Flux 0 or π in the extended Hubbard model on the distorted diamond chain

Spin-½ electrons move on an infinite one-dimensional lattice with sites A, B and C in each cell. Each cell's bonds, with the far end's cell offset in brackets, are of two types:
  α (strong sides): A–B, C–A(1), with t = 1, V = 3
  β (weak sides): A–C, B–A(1), with t = 0.8, V = 2.4
Coordination numbers are 4 for A, and 2 for B and C.

  H = Σ_bonds [−t T_ij + V n_i n_j] + Σ_sites U d_i,

with T_ij = Σ_σ (c†_iσ c_jσ + h.c.), n_i = n_i↑ + n_i↓ and d_i = n_i↑ n_i↓. Here U = 4. In a second model t has the opposite sign on A–B, in every cell. Which has the lower ground-state energy per site e, at n = 1/3, 2/3, 1, 4/3 and 5/3 electrons per site?

Bounds are rounded outwards (lower ones down, upper ones up). Gaps come from the printed numbers.

Only the product of signs around a ring matters. The mean diagonal element of the k-th power of the matrix −t_ij sums closed walks of k steps. For k = 2 to 6 it is 164/75, 0, 10.5856, 0 and 2677136/46875 in the first model, and 164/75, 0, 13448/1875, 0 and 1102736/46875 in the second, so rings of four sites tell them apart.

Lower bounds come from Anderson's argument. In a symmetry-averaged state equivalent terms have equal means, so one cell of H − μ Σ n_i has the same mean as any cluster operator h with the same total coefficient for each type of term. That mean is at least the lowest level of h over all particle numbers. The equivalent sites are B ~ C. In the second model the symmetries may change signs of c, so within a type a hopping on a reversed bond counts with a minus sign. The coefficients are optimized on the sites A0 B0 C0 A1, and then on A0 B0 C0 A1 B1 C1 A2, there with T_ij and S_i·S_j allowed on further pairs (S_i the spin at i), in 2 s a point. Sites are named by position, so B1 is site B of cell 1. Upper bounds are from matrix-product states of bond dimension up to 56. The gap between the two is given relative to the energy that the upper bound gains over uncorrelated sites, filled at random so as to minimize just the on-site terms.

For the first model at n = 1, with sites numbered from 1 as listed, the coefficients on four sites, at μ = 4.376, round to
  h = −2(T_12 + T_34)/2 − 1.6(T_13 + T_24)/2 + 4(d_1 + d_4)/2 + 8(d_2 + d_3)/2 + 6(n_1 n_2 + n_3 n_4)/2 + 4.8(n_1 n_3 + n_2 n_4)/2 − 4.376(n_1 + n_4)/2 − 8.752(n_2 + n_3)/2.
With 0, 1, 2, … electrons the lowest levels are about 0.00, −5.39, −9.58, −10.506, −10.505, −2.38, 5.91, 16.62, 28.94. The proved minimum gives e ≥ [−10.5056 + 4.376 × 3]/3 ≥ 0.8741.

For the second, the coefficients on four sites, at μ = 4.04, round to
  h = T_12 − T_34 − 0.8 T_13 − 0.8 T_24 + 2 d_1 + 2 d_4 + 4 d_2 + 4 d_3 + 3 n_1 n_2 + 3 n_3 n_4 + 2.4 n_1 n_3 + 2.4 n_2 n_4 − 2.02 n_1 − 2.02 n_4 − 4.04 n_2 − 4.04 n_3.
The levels are about 0.00, −4.66, −8.79, −9.263, −9.264, −0.72, 7.85, 18.91, 30.96. The proved minimum gives e ≥ [−9.2645 + 4.04 × 3]/3 ≥ 0.9518. A separate certificate, not shown, has less rounded coefficients, and its own minimum over all particle numbers gives 0.9523.

The table's other lower bounds, including all those on 7 sites, come from separate certificates that are not shown. Unless stated otherwise, what follows uses the better lower bound in each row.
n | model | lower bound, 4 sites | lower bound, 7 sites | upper bound | uncorrelated sites | gap
1/3 | first | −0.6216 | −0.5272 | −0.4794 | 0.4000 | 5.4%
1/3 | second | −0.4619 | −0.4352 | −0.4315 | 0.4000 | 0.44%
2/3 | first | −0.3181 | −0.1562 | −0.1531 | 1.6000 | 0.18%
2/3 | second | −0.2506 | −0.1553 | −0.1469 | 1.6000 | 0.48%
1 | first | 0.8741 | 1.1081 | 1.1218 | 3.6000 | 0.55%
1 | second | 0.9523 | 1.1075 | 1.1172 | 3.6000 | 0.39%
4/3 | first | 2.5203 | 2.5216 | 2.5218 | 7.7333 | 0.0038%
4/3 | second | 2.5204 | 2.5205 | 2.5206 | 7.7333 | 0.0019%
5/3 | first | 9.7757 | 9.7823 | 9.7831 | 12.6667 | 0.028%
5/3 | second | 9.7863 | 9.7863 | 9.7864 | 12.6667 | 0.0035%

The second energy minus the first lies, at
  n = 1/3: between −0.4352 + 0.4794 = 0.0442 and −0.4315 + 0.5272 = 0.0957, so the first model is lower.
  n = 2/3: between −0.1553 + 0.1531 = −0.0022 and −0.1469 + 0.1562 = 0.0093, so these bounds do not decide. The trial energies differ by 0.0062.
  n = 1: between 1.1075 − 1.1218 = −0.0143 and 1.1172 − 1.1081 = 0.0091, so these bounds do not decide. The trial energies differ by −0.0046.
  n = 4/3: between 2.5205 − 2.5218 = −0.0013 and 2.5206 − 2.5216 = −0.001, so the second model is lower.
  n = 5/3: between 9.7863 − 9.7831 = 0.0032 and 9.7864 − 9.7823 = 0.0041, so the first model is lower.
The 4-site bounds already decide n = 1/3 and 5/3. By continuity the two energies cross between n = 1/3 and 4/3, and between n = 4/3 and 5/3.